Magnetization steps of spins 1 on a 2×3 grid

All 6 sites have spin s = 1. H = Σ J Sᵢ·Sⱼ over 7 bonds:
J = 1 on 1–2, 1–4, 2–3, 2–5, 3–6, 4–5, 5–6
Bound the lowest energy E(S) of each total spin. With M the total Sᶻ, which M are provably the ground state's in H − hM?

Bounds on E(S) are rounded outwards (lower ones down, upper ones up). Gaps, steps and percentages come from the printed numbers.

The polarized state has E(6) = 7×1 = 7. A magnon Σ uᵢS⁻ᵢ lowers this by ε if εuᵢ = Σⱼ J sⱼ(uᵢ − uⱼ). Here Σⱼ J sⱼ is 2 on {1,3,4,6} and 3 on {2,5}, which leads to ε(ε − 1)(ε − 2)(ε − 3)²(ε − 5) = 0. The largest ε is 5. With each spin split into 2s spins 1/2, magnons are bosons whose hard cores and SᶻSᶻ repulsion (J > 0) only raise the energy, so E(6 − k) ≥ 7 − 5k, and ε is the saturation field. A mode with this ε has u = 2 on {5}, 1 on {1,3}, −1 on {4,6} and −2 on {2}.

For S = 4, split H − (11/3)M into solvable pieces, whose minima add up to a lower bound. S(A) sums the spins on the sites A, and a ⊗ b → c gives the sizes of two spins and of their sum. M′ is a piece's own M:
  (2/3) S₁·S₄ − (4/3)M′ is least at 1 ⊗ 1 → 1: (2/3)×(−1) − (4/3)×1 = −2; likewise S₃·S₆
  (1/3) S₂·S₅ − (1/3)M′ is least at 1 ⊗ 1 → 0: (1/3)×(−2) − (1/3)×0 = −2/3
  (2/3) S₂·S(1,3) − (4/3)M′ is least at 1 ⊗ 2 → 1: (2/3)×(−3) − (4/3)×1 = −10/3; likewise S₅·S(4,6)
  (1/3) S(1,5)·S(2,4) − M′ is least at 2 ⊗ 2 → 2: (1/3)×(−3) − 1×2 = −3; likewise S(2,6)·S(3,5)
Bonds in several pieces get their full J: 2/3 + 1/3 = 1 on 1–2, 1–4; 3×1/3 = 1 on 2–5 (and bonds equivalent by symmetry). The pieces' fields total 2×4/3 + 1 = 11/3 on 1, 3, 4, 6; 4/3 + 2×1 + 1/3 = 11/3 on 2, 5. The sum is −2×2 − 2/3 − 2×10/3 − 2×3 = −52/3, so at M = S, E(S) ≥ −52/3 + (11/3)S.

A moment bound minimizes ⟨H⟩ requiring only ⟨O†O⟩ ≥ 0 for spin polynomials O of a given degree (at degree 3, scalars and vectors on connected sites), and that S² acts as S(S+1) in the moments used. From degree 2 it also uses two facts about a sector's lowest state: ⟨[H, Sᵢ·Sⱼ×Sₖ]⟩ = 0, and ⟨[O, [H, O]]⟩ ≥ 0 for O = Σ c Sᵢ·Sⱼ. At S = 4 the sizes are 6 (<0.1 s), 45 (<0.1 s) and 131 (0.1 s) moments. Certified bounds on E(S), with the pieces retuned for each S:
S | multiplets | magnons ≥ | pieces ≥ | degree 1 ≥ | degree 2 ≥ | degree 3 ≥ | trial ≤
5 | 5 | 2.000 | 2.000 | −2.881 | 1.955 | 1.999 | 2.000
4 | 15 | −3.000 | −2.667 | −6.681 | −2.103 | −2.020 | −2.016
3 | 29 | −8.000 | −6.000 | −9.652 | −5.221 | −5.127 | −5.118
2 | 40 | −13.000 | −9.000 | −11.842 | −7.493 | −7.411 | −7.402
1 | 36 | −18.000 | −10.000 | −13.285 | −8.981 | −8.931 | −8.926
0 | 15 | −23.000 | −10.000 | −14.001 | −9.711 | −9.699 | −9.698

Relative to the spectrum's width, about 7 + 9.698 = 16.698, the worst gaps to the trial energies are 80% for magnons (at S = 0), 9.6% for pieces (at S = 2), 29% for degree 1 (at S = 5), 0.62% for degree 2 (at S = 3) and 0.054% for degree 3 (at S = 2).

M = S is lowest wherever its trial energy − hS is below the lower bound − hS′ of every other spin S′. That proves these steps below saturation:
  M = 0 between h = 0 and −8.931 + 9.698 = 0.767
  M = 1 between h = −8.926 + 9.699 = 0.773 and −7.411 + 8.926 = 1.515
  M = 2 between h = −7.402 + 8.931 = 1.529 and −5.127 + 7.402 = 2.275
  M = 3 between h = −5.118 + 7.411 = 2.293 and −2.02 + 5.118 = 3.098
  M = 4 between h = −2.016 + 5.127 = 3.111 and 2 + 2.016 = 4.016
  M = 5 between h = 2 + 2.02 = 4.02 and 7 − 2 = 5
The widest of these, at 5/6 of the full M, spans 20% of the saturation field. The graph is bipartite, so Lieb–Mattis gives S = 0 at h = 0 without any numerics.